Raising a lower bound with T1 and T2 operators, a few at a time: one C=S bond of thioacetaldehyde with the three bonds at C2 each 32° out of plane

Thioacetaldehyde (C₂H₄S, SMILES CC=S, with its heavy atoms numbered from the left), with the three bonds at C2 each 32° out of plane. Bond lengths in Å: C2–S 1.61. We keep 4 electrons in 4 localized RHF/cc-pVDZ orbitals, and freeze the other 28. Filled in the mean field: 1 = σ(C2–S), 2 = π(C2–S). Empty: 3 = π*(C2–S), 4 = σ*(C2–S).

Let a_p and b_p remove an up and a down electron from orbital p, and E_pq = a_p†a_q + b_p†b_q. Then H = Σ h_pq E_pq + ½ Σ (pq|rs) (E_pq E_rs − δ_qr E_ps) is defined by these rounded integrals, with h_pq = h_qp and (pq|rs) = (qp|rs) = (rs|pq). Any others are set to zero. That can drop small repulsion integrals, apart from their mean field, which we add to h. With that and the rounding, this H is only a model of the active space. Energies are in millihartree.
h11 = −2407, h22 = −1714, h33 = −1490, h44 = −1332, h12 = −3, h13 = 21, h14 = −102, h23 = −85, h24 = −43, h34 = −32
(11|11) = 689, (11|22) = 456, (11|33) = 439, (11|44) = 560, (22|22) = 412, (22|33) = 411, (22|44) = 419, (33|33) = 432, (33|44) = 427, (44|44) = 518
(12|12) = 50, (13|13) = 17, (14|14) = 120, (23|23) = 132, (24|24) = 24, (34|34) = 30
(11|13) = −12, (11|14) = 47, (11|23) = 28, (11|24) = 23, (11|34) = 4, (22|12) = 3, (22|13) = 7, (22|14) = 26, (22|23) = 34, (22|24) = 14, (33|12) = 9, (33|13) = 5, (33|14) = 32, (33|23) = 38, (33|24) = 7, (33|34) = 2, (44|13) = −7, (44|14) = 51, (44|23) = 30, (44|24) = 11
(12|13) = 4, (12|14) = 16, (12|23) = 24, (12|24) = −2, (12|34) = 30, (13|14) = 6, (13|23) = 11, (13|24) = 17, (13|34) = 3, (14|23) = 91, (14|24) = −2, (14|34) = −11, (23|24) = −6, (23|34) = −9, (24|34) = 3

E₀ is the lowest energy of this finite-basis H for N↑ = 2 up and N↓ = 2 down electrons. Write u_p = a_p†a_p and d_p = b_p†b_p for the occupations. ⟨H⟩ is linear in the moments, the expectation values of normal-ordered products, which make up the reduced density matrices (RDMs). As H is real, we can take the state to be real, so that a product and its adjoint have the same moment. We also average every state over exchanging up and down, so that ⟨d1⟩ = ⟨u1⟩ and so on. Minimizing ⟨H⟩ over all values of the moments that meet a chosen set of necessary conditions is a semidefinite program, and gives a lower bound (the variational 2-RDM method, or bootstrap).

The N-representability conditions that we impose are:
- Sum rules: ⟨(N↑ − 2)X⟩ = ⟨(N↓ − 2)X⟩ = 0, where X is 1, a_p†a_q or b_p†b_q.
- The square O†O has ⟨O†O⟩ ≥ 0 for every real combination O of the operators in a chosen basis, so that their moment matrix ⟨A†B⟩ is positive semidefinite. It has a block for each way of changing N↑ and N↓, up to exchanging them: a†a (with b†b and 1), a†b, aa, ba, a†a†, a†b†, a and a†. Complete blocks give the P (pair), Q (hole pair) and G (particle–hole) conditions.

For a cubic operator O, the three-body terms cancel in the anticommutator {O†, O} = O†O + OO†, which we take as its square. So ⟨{O†, O}⟩ ≥ 0 is one more condition on the same moments (Erdahl). Cubic operators in the basis get blocks of their own, with entries ⟨{A†, B}⟩. The blocks are a†aa (with b†ba) and b†aa, which if complete give the T2 condition, and aaa and baa, which give T1. As in the T2′ condition, block a†aa can also take linear operators L′ and L″, through ⟨(O + L′)†(O + L′) + (O + L″)(O + L″)†⟩ ≥ 0. We still write this as ⟨{O†, O}⟩, counting L′ and L″ among O's terms and marking them, as in a1′ and a1″.

This H is small enough to diagonalize, so we do that first. To make a trial state, we take the main kets of the exact lowest state, and optimize and round their amplitudes. This trial state, which we don't normalize, gives an upper bound. In its kets, pq creates the singlet pair a_p†b_q† + a_q†b_p†, and pp creates a_p†b_p†.
ψ = 500|11 22⟩ − 119|11 33⟩ − 29|22 44⟩ − 16|14 23⟩ + 12|12 34⟩ + 11|33 44⟩ − 8|11 44⟩ + 8|12 33⟩ − 6|11 24⟩ − 6|13 22⟩ − 3|22 33⟩ + 2|13 44⟩ − 2|22 34⟩ + 2|24 33⟩
Its energy is U ≈ −5471.833, and its correlation energy, counted from its first ket, is 55. The orbitals hold 1.98, 1.88, 0.12 and 0.02 electrons. By the gap we mean U minus the lower bound, and by a gain or loss a rise or fall of the lower bound. We also use E₀ to judge our progress and decide when to stop.

We start with every linear and quadratic operator in the basis. The bound is then −5473.562.

At each step we look for single operators or small groups that would rule out the current minimizer, and shortlist them, mainly by cheap estimates that use ψ. We try each candidate by solving again, and keep the one that raises the bound most per operator. Those that we show or work through are picked afterwards: the winner, and a sample that favours large gains and violations. Choices are made before rounding, and ties or very near ties are broken arbitrarily. Gains, losses and computed bounds follow from the rounded gaps, so a very small gain or loss shows as zero. Moments, matrix entries, weights and other diagnostics are each rounded from unrounded values, so they can disagree in the last digits, or show as zero when small. Numbers are computed in floating point unless they are called proved. Proved bounds are rounded outwards, and the windows between them come from the printed numbers, as do percentages. By the minimizer we mean the optimal moments, taken near their analytic centre if they aren't unique.

The dual solution is a certificate: it writes ⟨H⟩ as the bound plus nonnegative terms, such as weighted squares. A term's slack is its value in ψ, so the slacks add up to the gap and show where the bound, or ψ, falls short. In a tight certificate, an operator's square can therefore have a large weight only if the operator nearly annihilates ψ. A certificate's split into squares isn't unique, so squares that we quote in different places can come from different splits.

Step 1. The gap is 1.729. We try 22 candidates, and show 7.
Slack in each block or other part of the certificate, leaving out any that rounds to zero: a†a 1.31, a†b 0.18, aa 0.05, ba 0.06, a†a† 0.05, a†b† 0.08.
The off-diagonal moments that lower the minimizer's energy most, relative to ψ, are ⟨a1†b1†b4a4⟩ = −0.066 (−0.059 in ψ; coefficient 240 in ⟨H⟩, counting every term with this moment), ⟨a1†b2†b3a4⟩ = −0.058 (−0.053 in ψ; coefficient 364 in ⟨H⟩), ⟨a2†b2†b3a3⟩ = −0.229 (−0.223 in ψ; coefficient 264 in ⟨H⟩) and ⟨a2†b3†b2a3⟩ = 0.0013 (0.0033 in ψ; coefficient 264 in ⟨H⟩).
Gains from some candidates: a1†a3a2 and b1†b2a3 → 0.056; a1†a3a2, b1†b2a3 and b3†b4a3 → 0.089; b2†a3a2, b3†a3a1 and b4†a4a1 → 0.210; b3†a3a1 and b4†a4a1 → 0.149; b2a4a1, b4a3a2 and b3a4a2 → 0.210; b2a4a1 and b1a4a2 → 0.067; b4a3a2 and b3a4a2 → 0.149.
A larger group can help where its members can't. So when progress is slow, we may also add many of a block's operators at once, and repeatedly drop those that the certificate needs least. Of the groups along the way that are small enough for one step (never over 14) and keep over 15% of the gain that the pruning starts with, we take the one that gains most per operator. Blocks that are hardly violated or lack fewer than four operators are left out. A dash means that the operators added gain too little to be worth pruning, or that pruning left no such group. In block a†aa the pruning starts from only 64 of the missing operators.
block | lowest eigenvalue if complete | missing operators | gain from all | group left by pruning | its gain | per operator
a†aa | −0.0056 | 96 | 1.707 | u1a2, a1†a3a2, b1†b2a1, d1a2, b1†b3a2, b2†b1a3, b3†b4a3, b4†b2a4 | 0.266 | 0.033
b†aa | −0.0029 | 24 | 1.396 | b1†a2a1, b1†a3a2, b1†a4a3, b2†a2a1, b2†a4a2, b2†a4a3, b3†a4a2, b4†a2a1, b4†a3a1, b4†a4a1, b4†a3a2, b4†a4a2 | 1.030 | 0.086
baa | −0.0029 | 24 | 1.396 | b1a2a1, b2a2a1, b2a3a1, b3a3a1, b4a3a1, b1a4a1, b4a4a1, b4a3a2, b4a4a2, b1a4a3, b2a4a3, b4a4a3 | 1.030 | 0.086
We keep b1†a2a1, b1†a3a2, b1†a4a3, b2†a2a1, b2†a4a2, b2†a4a3, b3†a4a2, b4†a2a1, b4†a3a1, b4†a4a1, b4†a3a2 and b4†a4a2.

Step 2. The gap is 0.699. We try 23 candidates.
As a check, we then solve for each operator not yet in block b†aa, with these gains: b1†a3a1 → 0.039; b1†a4a1 → 0.011; b1†a4a2 → 0.019; b2†a3a1 → 0.024; b2†a4a1 → 0.003; b2†a3a2 → 0.005; b3†a2a1 → 0.016; b3†a3a1 → 0.169; b3†a4a1 → 0.054; b3†a3a2 → 0.039; b3†a4a3 → 0.044; b4†a4a3 → 0.014.
The best of these is also the best of our candidates. We keep b3†a3a1, which takes two electrons from σ(C2–S) and π*(C2–S) and puts one into π*(C2–S). The new certificate has b3†a3a1 in the square of b2†a2a1 − 0.77 b4†a4a1 + 0.55 b4†a3a2 − 0.41 b3†a3a1 + …, with weight 217, and its cross terms with b3†a3a1 supply 176 of the coefficient 264 of ⟨a2†b3†b2a3⟩ in ⟨H⟩.

If a square averages to −v at the minimizer, forcing it up to zero should raise the bound by about kv²/2, where k is its stiffness. A new operator often gains more than that, since it allows other squares too. One extra solve gives the stiffness of every square: 1/k = gᵀ(∇²Φ)⁻¹g, where g is the gradient of that average with respect to the independent moments, and Φ = −μ Σ log det is the interior-point solver's barrier, summed over the blocks and scalar inequalities, at the central path's point with μ = gap/200.

Step 3. The gap is 0.530. We try 22 candidates, and show 8.
(a) The minimizer has ⟨u3⟩ = 0.0589 (0.0584 in ψ) and ⟨a1†b3†b1a3⟩ = −0.0017 (−0.0013 in ψ; coefficient 34 in ⟨H⟩). For A = b3a4a1, B = b1a4a3 and C = b2a4a2,
⟨{A†, A}⟩ = 1 − ⟨u1⟩ − ⟨u3⟩ − ⟨u4⟩ + ⟨u1u4⟩ + ⟨u1d3⟩ + ⟨u3d4⟩ = 0.00133
⟨{A†, B}⟩ = ⟨a1†b3†b1a3⟩ = −0.00172, ⟨{B†, B}⟩ = 1 − ⟨u1⟩ − ⟨u3⟩ − ⟨u4⟩ + ⟨u1d3⟩ + ⟨u1d4⟩ + ⟨u3u4⟩ = 0.0023
⟨{A†, C}⟩ = ⟨a1†b3†b2a2⟩ = −0.0035, ⟨{B†, C}⟩ = ⟨a1†b3†b2a2⟩ = −0.0035, ⟨{C†, C}⟩ = 1 − 2⟨u2⟩ − ⟨u4⟩ + ⟨u2u4⟩ + ⟨u2d2⟩ + ⟨u2d4⟩ = 0.057
So O = A + 0.8B + 0.1C has ⟨{O†, O}⟩ = −0.00064, against 0.000026 in ψ.
Adding b3a4a1, b2a4a2 and b1a4a3 would give the enlarged matrix the lowest eigenvalue −0.00039, whose eigenvector's square has stiffness 600000, which suggests a gain of 0.046. They gain 0.023, though none of them helps alone.
(b) The minimizer has ⟨d2a2†a4⟩ = −0.0108 (−0.0113 in ψ; coefficient 56 in ⟨H⟩). For A = b2†a4a1, B = b2†a2a1, C = b3†a4a2 and D = b4†a2a1,
⟨{A†, A}⟩ = ⟨u2⟩ + ⟨u1u4⟩ − ⟨u1d2⟩ − ⟨u2d4⟩ = 0.00050
⟨{A†, B}⟩ = ⟨u1a2†a4⟩ − ⟨d2a2†a4⟩ = 0.00041, ⟨{B†, B}⟩ = ⟨u2⟩ + ⟨u1u2⟩ − ⟨u1d2⟩ − ⟨u2d2⟩ = 0.00197
⟨{A†, C}⟩ = −⟨a1†b3†b2a2⟩ = 0.00352, ⟨{B†, C}⟩ = ⟨a1†b3†b2a4⟩ = 0.0092, ⟨{C†, C}⟩ = ⟨u3⟩ + ⟨u2u4⟩ − ⟨u2d3⟩ − ⟨u3d4⟩ = 0.0569
⟨{A†, D}⟩ = −⟨a2†b2†b4a4⟩ = 0.0159, ⟨{B†, D}⟩ = ⟨a2†a4⟩ − ⟨d1a2†a4⟩ − ⟨d2a2†a4⟩ = 0.0111, ⟨{C†, D}⟩ = ⟨a1†b3†b4a4⟩ = 0.002, ⟨{D†, D}⟩ = ⟨u4⟩ + ⟨u1u2⟩ − ⟨u1d4⟩ − ⟨u2d4⟩ = 0.93
So O = A + 0.6B − 0.16C − 0.02D has ⟨{O†, O}⟩ = −0.00025, against 0.00031 in ψ.
Adding b2†a4a1 would give eigenvalue −0.00042 and stiffness 210000, so we expect 0.019. It gains 0.027.
Gains from other candidates: b1†a3a1 → 0.048; b1†a4a1, b3†a4a1 and b3†a4a3 → 0.094; b2†a3a2 → 0.044; b3†a4a1 → 0.040; b3†a3a2 → 0.026; b3†a4a3 → 0.017.
We keep b1†a3a1, which takes two electrons from σ(C2–S) and π*(C2–S) and puts one into σ(C2–S).

Step 4. The gap is 0.482. We try 19 candidates, and show 11.
Slack by part: a†a 0.321, a†b 0.011, ba 0.062, a†b† 0.048, b†aa 0.040.
(a) The minimizer has ⟨d1a2†a4⟩ = −0.0110 (−0.0115 in ψ; coefficient 92 in ⟨H⟩) and ⟨a1†b3†b2a2⟩ = −0.0035 (−0.0029 in ψ; coefficient 96 in ⟨H⟩). For A = b4†a4a1, B = b2†a4a1, C = b3†a4a2 and D = b2†a4a3,
⟨{A†, A}⟩ = ⟨u4⟩ + ⟨u1u4⟩ − ⟨u1d4⟩ − ⟨u4d4⟩ = 0.00123
⟨{A†, B}⟩ = ⟨a2†a4⟩ − ⟨d1a2†a4⟩ − ⟨d4a2†a4⟩ = 0.00017, ⟨{B†, B}⟩ = ⟨u2⟩ + ⟨u1u4⟩ − ⟨u1d2⟩ − ⟨u2d4⟩ = 0.00058
⟨{A†, C}⟩ = −⟨a1†b3†b4a2⟩ = 0.00682, ⟨{B†, C}⟩ = −⟨a1†b3†b2a2⟩ = 0.00350, ⟨{C†, C}⟩ = ⟨u3⟩ + ⟨u2u4⟩ − ⟨u2d3⟩ − ⟨u3d4⟩ = 0.05680
⟨{A†, D}⟩ = −⟨a1†b2†b4a3⟩ = 0.0232, ⟨{B†, D}⟩ = ⟨u4a1†a3⟩ − ⟨d2a1†a3⟩ = 0.0117, ⟨{C†, D}⟩ = −⟨a2†b2†b3a3⟩ = 0.2238, ⟨{D†, D}⟩ = ⟨u2⟩ − ⟨u2d3⟩ − ⟨u2d4⟩ + ⟨u3u4⟩ = 0.933
So O = A + 0.9B − 0.6C + 0.1D has ⟨{O†, O}⟩ = −0.00029, against 0.00013 in ψ.
Adding b2†a4a1 would give eigenvalue −0.00041 and stiffness 250000, so we expect 0.021. It gains 0.022.
(b) The minimizer has ⟨a1†b3†b1a3⟩ = −0.0017 (−0.0013 in ψ; coefficient 34 in ⟨H⟩) and ⟨u3⟩ = 0.05879 (0.05844 in ψ). For A = b3a4a1, B = b1a4a3 and C = b2a4a2,
⟨{A†, A}⟩ = 1 − ⟨u1⟩ − ⟨u3⟩ − ⟨u4⟩ + ⟨u1u4⟩ + ⟨u1d3⟩ + ⟨u3d4⟩ = 0.00136
⟨{A†, B}⟩ = ⟨a1†b3†b1a3⟩ = −0.00172, ⟨{B†, B}⟩ = 1 − ⟨u1⟩ − ⟨u3⟩ − ⟨u4⟩ + ⟨u1d3⟩ + ⟨u1d4⟩ + ⟨u3u4⟩ = 0.0024
⟨{A†, C}⟩ = ⟨a1†b3†b2a2⟩ = −0.0035, ⟨{B†, C}⟩ = ⟨a1†b3†b2a2⟩ = −0.0035, ⟨{C†, C}⟩ = 1 − 2⟨u2⟩ − ⟨u4⟩ + ⟨u2u4⟩ + ⟨u2d2⟩ + ⟨u2d4⟩ = 0.057
So O = A + 0.8B + 0.1C has ⟨{O†, O}⟩ = −0.00055, against 0.000026 in ψ.
Adding b3a4a1, b2a4a2 and b1a4a3 would give eigenvalue −0.00034 and stiffness 560000, so we expect 0.032. They gain 0.012, though none of them helps alone.
Gains from other candidates: b1†a4a1 → 0.015; b1†a4a1 and b3†a4a3 → 0.046; b2†a3a1, b3†a2a1 and b3†a3a2 → 0.075; b3†a2a1 → 0.009; b3†a4a1 → 0.018; b3†a3a2 → 0.026; b3†a4a3 → 0.008; b4†a4a3 → 0.021; b3a4a1, b1a4a3 and b3a4a3 → 0.006.
We keep b3†a3a2, which takes two electrons from π(C2–S) and π*(C2–S) and puts one into π*(C2–S). The new certificate has b3†a3a2 in the square of b4†a4a2 − 0.6 b3†a3a2 + 0.46 b4†a4a1 + 0.24 b4†a3a1 + …, with weight 160, and its cross terms with b3†a3a2 supply 46 of the coefficient 120 of ⟨a1†b3†b4a2⟩ in ⟨H⟩.

Step 5. The gap is 0.456. We try 17 candidates, and show 7.
Terms with most slack, taking at most one from each block: the square of a1†a4 + b1†b4 + 0.33 a2†a3 + 0.33 b2†b3 + … with weight 422 has 0.22.
(a) The minimizer has ⟨u4⟩ = 0.00875 (0.00844 in ψ) and ⟨a1†b3†b2a2⟩ = −0.0035 (−0.0029 in ψ; coefficient 96 in ⟨H⟩). For A = b3a4a1, B = b1a4a3 and C = b2a4a2,
⟨{A†, A}⟩ = 1 − ⟨u1⟩ − ⟨u3⟩ − ⟨u4⟩ + ⟨u1u4⟩ + ⟨u1d3⟩ + ⟨u3d4⟩ = 0.001301
⟨{A†, B}⟩ = ⟨a1†b3†b1a3⟩ = −0.001336, ⟨{B†, B}⟩ = 1 − ⟨u1⟩ − ⟨u3⟩ − ⟨u4⟩ + ⟨u1d3⟩ + ⟨u1d4⟩ + ⟨u3u4⟩ = 0.00234
⟨{A†, C}⟩ = ⟨a1†b3†b2a2⟩ = −0.00354, ⟨{B†, C}⟩ = ⟨a1†b3†b2a2⟩ = −0.00354, ⟨{C†, C}⟩ = 1 − 2⟨u2⟩ − ⟨u4⟩ + ⟨u2u4⟩ + ⟨u2d2⟩ + ⟨u2d4⟩ = 0.0567
So O = A + 0.7B + 0.1C has ⟨{O†, O}⟩ = −0.000059, against 0.000032 in ψ.
Adding b3a4a1, b2a4a2 and b1a4a3 would give eigenvalue −0.000041 and stiffness 620000, so we expect 0.001. They gain 0.001.
(b) The minimizer has ⟨a1†b3†b2a2⟩ = −0.0035 (−0.0029 in ψ; coefficient 96 in ⟨H⟩). For A = b3†a3a2, B = b1†a2a1, C = b2†a4a2 and D = b2†a3a1,
⟨{A†, A}⟩ = ⟨u3⟩ + ⟨u2u3⟩ − ⟨u2d3⟩ − ⟨u3d3⟩ = 0.00130
⟨{A†, B}⟩ = ⟨a1†b3†b1a3⟩ = −0.001336, ⟨{B†, B}⟩ = ⟨u1⟩ + ⟨u1u2⟩ − ⟨u1d1⟩ − ⟨u1d2⟩ = 0.00234
⟨{A†, C}⟩ = −⟨a2†b3†b4a3⟩ = −0.00075, ⟨{B†, C}⟩ = ⟨a1†b2†b1a4⟩ = −0.00079, ⟨{C†, C}⟩ = ⟨u2⟩ + ⟨u2u4⟩ − ⟨u2d2⟩ − ⟨u2d4⟩ = 0.0061
⟨{A†, D}⟩ = −⟨a1†b3†b2a2⟩ = 0.00354, ⟨{B†, D}⟩ = −⟨a1†b3†b2a2⟩ = 0.00354, ⟨{C†, D}⟩ = ⟨a1†a3†a4a2⟩ = −0.0160, ⟨{D†, D}⟩ = ⟨u2⟩ + ⟨u1u3⟩ − ⟨u1d2⟩ − ⟨u2d3⟩ = 0.0567
So O = A + 0.7B − 0.2C − 0.17D has ⟨{O†, O}⟩ = −0.00015, against 0.00016 in ψ.
Adding b2†a3a1 would give eigenvalue −0.00024 and stiffness 530000, so we expect 0.015. It gains 0.037.
Gains from other candidates: b1†a4a2 → 0.014; b2†a3a1 and b3†a2a1 → 0.049; b2†a4a1 → 0.029; b3†a4a1 → 0.011; b3†a4a3 → 0.005.
We keep b2†a3a1, which takes two electrons from σ(C2–S) and π*(C2–S) and puts one into π(C2–S).

Step 6. The gap is 0.419. We try 13 candidates, and show 6.
Gains from some candidates: b2†a4a1 → 0.015; b2†a3a2 → 0.014; b3†a2a1 → 0.012; b3†a4a3 → 0.012; b4†a4a3 → 0.010; b4a2a1, b2a4a1 and b1a4a2 → 0.015.
We again add many operators at once and prune them. In block a†aa the pruning starts from only 64 of the missing operators.
block | lowest eigenvalue if complete | missing operators | gain from all | group left by pruning | its gain | per operator
a†aa | −0.0013 | 96 | 0.397 | u1a2, a1†a4a3, a3†a2a1, d1a2, b2†b3a1, d2a2, d2a4, b3†b1a2, b3†b2a3, b4†b1a1, b4†b1a3, b4†b3a3, a2′, a4′ | 0.050 | 0.0036
b†aa | −0.00043 | 8 | 0.086 | b1†a4a1, b1†a4a2, b2†a3a2, b3†a4a3 | 0.063 | 0.016
baa | −0.00043 | 24 | 0.086 | b1a2a1, b3a2a1, b4a2a1, b1a3a1, b2a3a1, b1a4a1, b2a4a1, b1a3a2, b1a4a2, b2a4a2, b4a4a2, b2a4a3, b4a4a3 | 0.056 | 0.0043
We keep b1†a4a1, b1†a4a2, b2†a3a2 and b3†a4a3.

Step 7. The gap is 0.356. We try 8 candidates, and show 5.
Slack by part: a†a 0.236, ba 0.056, a†b† 0.047, b†aa 0.017.
add | lowest eigenvector of the enlarged matrix | eigenvalue −v | eigenvector's square in ψ | k | kv²/2 | gain
b2†a4a1 | 0.7 b2†a4a1 − 0.5 b3†a4a2 − 0.3 b3†a3a1 + 0.2 b2†a2a1 + … | −0.00016 | 0.000016 | 540000 | 0.007 | 0.010
b3†a2a1 | 0.6 b2†a3a1 − 0.5 b3†a3a2 − 0.4 b1†a2a1 − 0.1 b3†a2a1 + … | −0.00019 | 0.000016 | 310000 | 0.006 | 0.010
b3†a4a1 | 0.7 b3†a4a1 + 0.4 b1†a3a1 + 0.3 b1†a4a1 − 0.2 b3†a4a3 + … | −0.000018 | 0.000010 | 3600000 | 0.001 | 0.001
b4†a4a3 | 0.7 b2†a3a2 − 0.6 b4†a4a3 + 0.3 b1†a3a1 − 0.1 b2†a2a1 + … | −0.000062 | 0.0000007 | 4400000 | 0.008 | 0.013
b4a2a1, b2a4a1, b1a4a2 | 0.6 b4a2a1 − 0.6 b2a4a1 + 0.6 b1a4a2 | −0.000050 | 0.0000007 | 5300000 | 0.007 | 0.011
We keep b4†a4a3, which takes two electrons from π*(C2–S) and σ*(C2–S) and puts one into σ*(C2–S). The new certificate has b4†a4a3 in the square of b2†a3a2 − 0.83 b4†a4a3 − 0.5 b4†a4a2 + 0.11 b3†a4a3 + …, with weight 187, and its cross terms with b4†a4a3 supply −35 of the coefficient −128 of ⟨a3†a4⟩ in ⟨H⟩.

Step 8. The gap is 0.343. We try 6 candidates, and show 3.
add | eigenvector | −v | in ψ | k | kv²/2 | gain
b2†a4a1 | 0.7 b2†a4a1 − 0.5 b3†a4a2 − 0.3 b3†a3a1 + 0.2 b2†a2a1 + … | −0.00012 | 0.000020 | 530000 | 0.004 | 0.008
b3†a2a1 | 0.6 b2†a3a1 − 0.5 b3†a3a2 + 0.4 b2†a4a2 − 0.1 b3†a2a1 + … | −0.00013 | 0.000019 | 400000 | 0.003 | 0.007
b3†a4a1 | 0.6 b1†a3a1 − 0.5 b2†a3a2 + 0.4 b3†a4a1 + 0.2 b1†a4a2 + … | −0.0000051 | 0.0000065 | 4800000 | <0.001 | 0.000
We keep b2†a4a1, which takes two electrons from σ(C2–S) and σ*(C2–S) and puts one into π(C2–S). Since b2†a4a1 takes an electron from the nearly empty σ*(C2–S), and its adjoint puts an electron into the nearly full σ(C2–S), both nearly annihilate ψ, and its square averages to only 0.0004 there. The new certificate has b2†a4a1 in the square of b4†a4a3 − 0.75 b1†a3a1 + 0.72 b2†a2a1 + 0.63 b2†a4a1 + …, with weight 87.

At step 7 we also tried adding many operators at once and pruning them, but got no better small group. With 22 operators added, the bound is −5472.168 and the gap is 0.335. We stop here, after trying one more step and undoing it, because its best candidate, a1†a4a3, u3a2, a4†a3a1, b1†b3a3, b1†b4a3, b1†b3a4, b2†b3a3, b3†b2a1, b3†b2a3, d4a2, b4†b1a3, a2′ and a2″, found by adding many operators at once and pruning them, would gain 0.060, which is only 0.0046 per operator.

To judge what completing one block would gain, we can add up kv²/2 over the negative eigenvectors that it would have at the last minimizer:
block | lowest eigenvalue | Σ kv²/2 | gain
a†aa | −0.0011 | 0.76 | 0.313
b†aa | −0.000014 | 0.001 | 0.002
aaa | 0 | 0 | 0.000
baa | −0.000014 | 0.001 | 0.002
Completing every cubic block would leave a gap of 0.022.

To see which of the first 7 choices still matter, we take each out of the final basis in turn:
operators | gain when added | loss if removed now
b1†a2a1, b1†a3a2, b1†a4a3, b2†a2a1, b2†a4a2, b2†a4a3, b3†a4a2, b4†a2a1, b4†a3a1, b4†a4a1, b4†a3a2, b4†a4a2 | 1.030 | 0.707
b3†a3a1 | 0.169 | 0.007
b1†a3a1 | 0.048 | 0.001
b3†a3a2 | 0.026 | 0.019
b2†a3a1 | 0.037 | 0.022
b1†a4a1, b1†a4a2, b2†a3a2, b3†a4a3 | 0.063 | 0.062
b4†a4a3 | 0.013 | 0.011

Call an orbital full if it holds over 1.5 electrons in ψ, empty if under 0.5, and otherwise half-full. This is what the bound loses when a whole class of operators is taken out of the basis, leaving aside the constant and any linear operators:
takes electrons from | puts them into | operators | loss
full, full | full | 2 | 0.057
empty, full | full | 8 | 0.180
empty, empty | full | 2 | 0.072
empty, full | empty | 7 | 0.139
empty, empty | empty | 2 | 0.049
full, full | empty | 1 | 0.010

The sum-of-squares certificate for the conditions that we chose, rounded to rational numbers and verified in exact arithmetic, proves E₀ ≥ −5472.169. These are some of its main squares:
weight | operator | slack
403 | b1†b4 + 0.97 a1†a4 + 0.32 a2†a3 + 0.31 b2†b3 + … | 0.186
339 | b3a3 + 0.24 b2a2 − 0.05 b4a2 − 0.05 b2a4 + … | 0.028
542 | b4†a4a2 − 0.44 b1†a2a1 − 0.19 b1†a3a1 + 0.17 b4†a3a1 + … | 0.004
254 | b2†a3a2 − 0.6 b4†a4a3 − 0.21 b1†a4a2 + 0.16 b3†a3a2 + … | 0.001
245 | b3†a3a2 − 0.56 b1†a2a1 − 0.17 b4†a3a1 + 0.08 b4†a4a3 + … | 0.001
64 | b1†a3a1 − 0.77 b4†a4a3 − 0.71 b2†a2a1 − 0.67 b2†a4a1 + … | 0.002
Since b1†b4 takes an electron from the nearly empty σ*(C2–S), it nearly annihilates ψ, and its square averages to only 0.0075 there.
To see why b3a3 and b2a2 go together, note that b3a3|11 33⟩ = b2a2|11 22⟩. These kets have amplitudes −119 and 500 in ψ, so they cancel in b3a3 + 0.24 b2a2. Its square averages to 0.00063 in ψ, against 0.054 for b3a3 alone.

With the trial state, we have proved −5472.169 ≤ E₀ ≤ −5471.833, a window of 0.336, or 0.61% of ψ's correlation energy. Our earlier diagonalization gave E₀ ≈ −5471.856, so the lower bound is off by 0.313 and the upper by 0.023.